The double occupancy of C1 in the cyclopentadienyl anion from density matrices under an energy cap

The cyclopentadienyl anion, C₅H₅⁻, is the planar ring CH–CH–CH–CH–CH, numbered 1 to 5 in that order. The ring atoms lie on a circle in the yz plane, with z pointing from its centre to C1 and numbers increasing from +z towards +y, and outside bonds are radial. Its bonds, and their symmetric copies, are C1–C2 = 1.42 and C–H = 1.09 Å. Ĥ is the Coulomb Hamiltonian of 6 π electrons (30 more are frozen) in 5 orbitals: π₁² π₂² π₃² of Hartree–Fock (RHF) in cc-pVDZ, and the 2 virtual π combinations closest to the STO-3G space. Its rounded integrals define a finite-basis problem, not the continuum one. Energies are in mEh, with totals counted from E(RHF) = −192.206 Eh. The Fock levels are π₁ −264, π₂ −56, π₃ −56, π₄ 581 and π₅ 581. Percentages are uncertified weights of vectors in excitations i → a of the RHF determinant (only the largest are listed).

ψ is the lowest of 28 ¹A₁ states (in C₂v), and A is the double occupancy of C1, n↑n↓ in its atomic π orbital. Operators are projected on these states. Atomic orbitals are the valence STO-3G functions, projected on the active orbitals and Löwdin-orthogonalized. Enclose ⟨A⟩ in ψ by semidefinite programs over the 106 elements of the one- and two-electron density matrices, given the electron number N, the spin S and an upper bound U on the energy. Bounds are rounded outwards. Widths are taken from the printed bounds; other table entries, intermediate steps and diagnostics use unrounded values.

On the ¹A₁ states, verified factorizations give A₋ = 0 ≤ A ≤ A₊ = 1. Every state has ⟨O†O⟩ ≥ 0 for O ~ aa (D), a†a† (Q) and a†a (G), and ⟨O†O + OO†⟩ ≥ 0 for aaa (T1) and a†aa (T2). For O ~ a†a that keep its spin and spatial symmetry, the eigenstate ψ also obeys 4 Brillouin equations ⟨[Ĥ, O]⟩ = 0 (B) and, being the lowest, stability, ⟨[O†, [Ĥ, O]]⟩ ≥ 0 (St). So ⟨A⟩ lies between the extremes of A over all density matrices that pass these tests and have ⟨Ĥ⟩ ≤ U; no gap is needed. With U = −41.29, from full CI, verified dual solutions give these intervals, whose widths are in units of 0.0485, the distance from RHF's 0.3600 to the uncertified true 0.3115:
conditions | largest block | seconds | energy ≥ | ⟨A⟩ | width
D and occupations ≤ 2 | 9 | 0.066 | −945 | [A₋, 1.89] | 39
DQ | 9 | 0.083 | −88 | [0.07, 0.59] | 11
DQG | 13 | 0.14 | −44.2 | [0.24, 0.38] | 2.9
DQG + B | 13 | 0.13 | −44.2 | [0.269, 0.346] | 1.6
DQG + T1 + T2 | 63 | 1.1 | −41.322 | [0.304, 0.319] | 0.31
DQG + T1 + T2 + B | 63 | 1.0 | −41.322 | [0.3074, 0.3155] | 0.17

B removes 45% of the DQG width. It cannot raise the energy bound, since the relaxed set is closed under orbital rotations. T1 and T2 take the distance from that bound to U from 2.91 to 0.032, for which a square-root law predicts a width of 0.14×√(0.032/2.91) ≈ 0.015; it is 0.015. Keeping occupations between 0 and 2, DQG + B gives [0.255, 0.355] without D, [0.20, 0.38] without Q and [0.15, 0.47] without G.

On states of this N and S, with the squares O†O sorted by O's spin, the DQG certificates read, with rounded multipliers, A − 0.24 ⪰ 0.0113(U − Ĥ) + squares, whose mean in ψ includes 35% from singlet G, 24% from singlet Q and 19% from triplet G; and 0.38 − A ⪰ 0.0129(U − Ĥ) + squares, whose mean in ψ includes 39% from singlet G, 23% from singlet Q and 19% from triplet G. DQG's extreme one-electron density matrices (uncertified) differ most in:
element | at the minimum | in ψ | at the maximum
π₃–π₅ | −0.075 | 0.000 | 0.080
π₁–π₅ | 0.036 | 0.000 | −0.037
π₂–π₄ | −0.010 | 0.000 | 0.011
π₃ | 1.945 | 1.965 | 1.964
The minimum has |⟨[Ĥ, O]⟩| = 78 for the rotation of π₃ into π₅, and a violated doublet T2 condition, led by a†(π₄) a(π₅) a(π₃). The maximum has |⟨[Ĥ, O]⟩| = 79 for the rotation of π₃ into π₅, and a violated doublet T2 condition, led by a†(π₅) a(π₄) a(π₃).

Looser caps give these intervals, beside the extremes over genuine states under the same cap:
cap U | all ¹A₁ states (uncertified) | DQG | DQG + B | DQG + B + St
none | – | [A₋, A₊] | [A₋, A₊] | [A₋, A₊]
0 (RHF) | [0.09, 0.59] | [0.08, 0.61] | [0.16, 0.47] | [0.16, 0.46]
−40.5 (CISD) | [0.275, 0.349] | [0.23, 0.39] | [0.264, 0.351] | [0.264, 0.351]
−41.29 (full CI) | [0.3071, 0.3158] | [0.24, 0.38] | [0.269, 0.346] | [0.269, 0.346]

Under the RHF cap, DQG + B gives a narrower interval than perfect knowledge of which density matrices belong to states would. The RHF value, 0.3600, is first excluded by DQG + B, and DQG + T1 + T2 + B proves that correlation in this space lowers ⟨A⟩ by 0.0445 to 0.0527.